Lower bounds from smaller clusters, for t t K⁻ π⁻

Four point charges move in continuous three-dimensional space, with H = Σ pᵢ²/2mᵢ + Σᵢ<ⱼ qᵢqⱼ/rᵢⱼ and ħ = 1. Particles 1 to 4 are t, t, K⁻, π⁻, with charges +1, +1, −1, −1 and masses 26.58, 26.58, 4.672, 1.321 in muon masses, so that energies are in muonic hartree. Only Coulomb forces act, and nothing decays. E is the bottom of the spectrum, at zero total momentum, with identical particles symmetric in space. Labels such as 13 name groups of particles. Bound E by splitting H.

Bounds are rounded outwards (lower ones down, upper ones up). Gaps, and percentages of them, come from the printed numbers.

If H is split into pieces, E is at least the sum of their ground energies. An attraction −g/r with kinetic energy νk²/2, where the momentum k is conjugate to the separation, has the ground energy −g²/(2ν). An isolated pair has ν = 1/mᵢ + 1/mⱼ:
attracting pairs | g | ν | energy alone
13, 23 | 1 | 1/26.58 + 1/4.672 | −1.987
14, 24 | 1 | 1/26.58 + 1/1.321 | −0.6292

Drop the repulsions (12, 34) and divide each particle's kinetic energy equally among its attractions. Rounded down, the pairs get ν₁₃ = ν₂₃ = 0.1258; ν₁₄ = ν₂₄ = 0.3973, so E ≥ −½[2 × 1/0.1258 + 2 × 1/0.3973] ≥ −10.4662. Better, particle 1 gives all to 13; 2 gives all to 23; 3 gives 0.5 to 13 and 0.5 to 23; 4 gives 0.5 to 14 and 0.5 to 24. Then ν₁₃ = ν₂₃ = 0.1446; ν₁₄ = ν₂₄ = 0.3785, and E ≥ −½[2 × 1/0.1446 + 2 × 1/0.3785] ≥ −9.5577.

At zero total momentum p₁ can be eliminated, and any combination Σcₙpₙ with cⱼ − cᵢ = 1 (and c₁ = 0) is conjugate to the separation of i and j. A semidefinite program picks
k₁₃ = 0.428p₂ + p₃ + 0.255p₄, ν₁₃ = 0.1883
k₁₄ = 0.085p₂ + 0.051p₃ + p₄, ν₁₄ = 0.422
k₂₃ = −0.428p₂ + 0.572p₃ − 0.173p₄, ν₂₃ = 0.1883
k₂₄ = −0.085p₂ − 0.034p₃ + 0.915p₄, ν₂₄ = 0.422
To three decimals, Σνk² is 0.075p₂² + 0.251p₃² + 0.793p₄² + 0.075p₂·p₃ + 0.075p₂·p₄ + 0.076p₃·p₄, and twice the kinetic energy is 0.075p₂² + 0.252p₃² + 0.795p₄² + 0.075p₂·p₃ + 0.075p₂·p₄ + 0.075p₃·p₄. Unrounded, the latter minus the former is positive semidefinite. So E ≥ −½[2 × 1/0.1883 + 2 × 1/0.422] ≥ −7.6804.

A triple can also keep part of a repulsion. Each takes a positive part of the kinetic form, which fixes its three ν (rounded here, with their shares of the isolated values; the rest of each is spent in triples that lack that pair). Its energy is at least inf (hφ)/φ for its Hamiltonian h and any φ > 0 (Barta). Here log φ is a polynomial of 255 terms in compactified distances, and Bernstein expansions verify the infimum. With optimized shares:
134 (and likewise 234): potential −0.3/r₁₃ − 0.63/r₁₄ + 0.5/r₃₄, with ν₁₃ = 0.07025 (28%), ν₁₄ = 0.28433 (36%), ν₃₄ = 0.17645 (18%). Its pair 14 alone would have −0.6980, and the triple is above −0.70365.
123: potential −0.7/r₁₃ − 0.7/r₂₃ + 0.84/r₁₂, with ν₁₃ = 0.1729 (69%), ν₂₃ = 0.1729 (69%), ν₁₂ = 0.0037 (4.9%). Its pair 13 alone would have −1.417, and the triple is above −1.42541.
124: potential −0.37/r₁₄ − 0.37/r₂₄ + 0.16/r₁₂, with ν₁₄ = 0.3388 (43%), ν₂₄ = 0.3388 (43%), ν₁₂ < 0.0001. Its pair 14 alone would have −0.2020, and the triple is above −0.41333.
So E ≥ −2 × 0.70365 − 1.42541 − 0.41333 ≥ −3.2461.

Alternatively, keep all six forces. At each distance R of its nuclei, a hydrogen molecule's electrons lie above the clamped curve W(R), which includes 1/R and is bounded below separately. Let −ε(s) be the resulting lower bound on the nuclear motion sk²/2 + W, so that ε(0) = 1.1746. Let 3 and 4 play the molecule's electrons, with an inverse mass of at least a = 0.214, and keep only the relative motion of 1 and 2, whose inverse masses, rounded down, add up to ν = 0.07524. Scaling gives s = ν/a ≥ 0.35, and E ≥ −ε/a = −1.0352/0.214 ≥ −4.8374. Better, give a share θ of the whole potential to this molecule, with a = 0.214, and the rest to a second, of opposite charges, in which 1 and 2 play the electrons, with inverse mass b = 0.03334. What is left lets the nuclei vibrate with s = (0.07524 − 2b)/a ≥ 0.04 and (0.971 − 2a)/b ≥ 16. So E ≥ −1.1181θ²/a − 1.0118(1 − θ)²/b, whose maximum, near θ = 0.853, is at least −4.4574. The value ε = 1.0118 isn't set by the well, but is all that is proved about W beyond R = 170.

From above, 200 correlated Gaussians give E ≤ −2.8051, in ball arithmetic. Relative to that energy:
pieces | E ≥ | gap | seconds
pairs, equal shares | −10.4662 | 273% | –
pairs, tuned shares | −9.5577 | 241% | –
pairs, mixed momenta | −7.6804 | 174% | 0.02
triples | −3.2461 | 16% | 72
one hydrogen molecule | −4.8374 | 72% | –
two hydrogen molecules | −4.4574 | 59% | –
Thus −3.2461 ≤ E ≤ −2.8051, from the row for triples. Triples close 91% of the gap that pairs leave.

The rest is uncertified. The triples' own trial energies add up to −3.2149, so up to about 7.1% of their gap comes from bounding them, and the rest from the splitting. With the repulsions dropped, the best triples would give about −7.38. In the Gaussian state the repulsion is 1.56 (12) and 1.00 (34), or 53% of the pairs' gap of 4.8753. Each triple's mean in that state exceeds its bound. The last column is the loss, relative to |E|, of the best splitting without that triple and its copies.
triple | mean | excess, over all copies | loss without it
134 (×2) | −0.55608 | 0.29514 | 34%
123 | −1.36453 | 0.06088 | 78%
124 | −0.32842 | 0.08491 | 7.8%

The relaxations' optimal ⟨1/r⟩, beside the Gaussian state's:
pairs | coupling | pairs' optimum | triples' optimum | Gaussians
12 | +1 | dropped | 1.1 | 1.56
13, 23 | −1 | 5.31 | 2.7 | 2.92
14, 24 | −1 | 2.37 | 1.3 | 1.16
34 | +1 | dropped | 0.51 | 1.00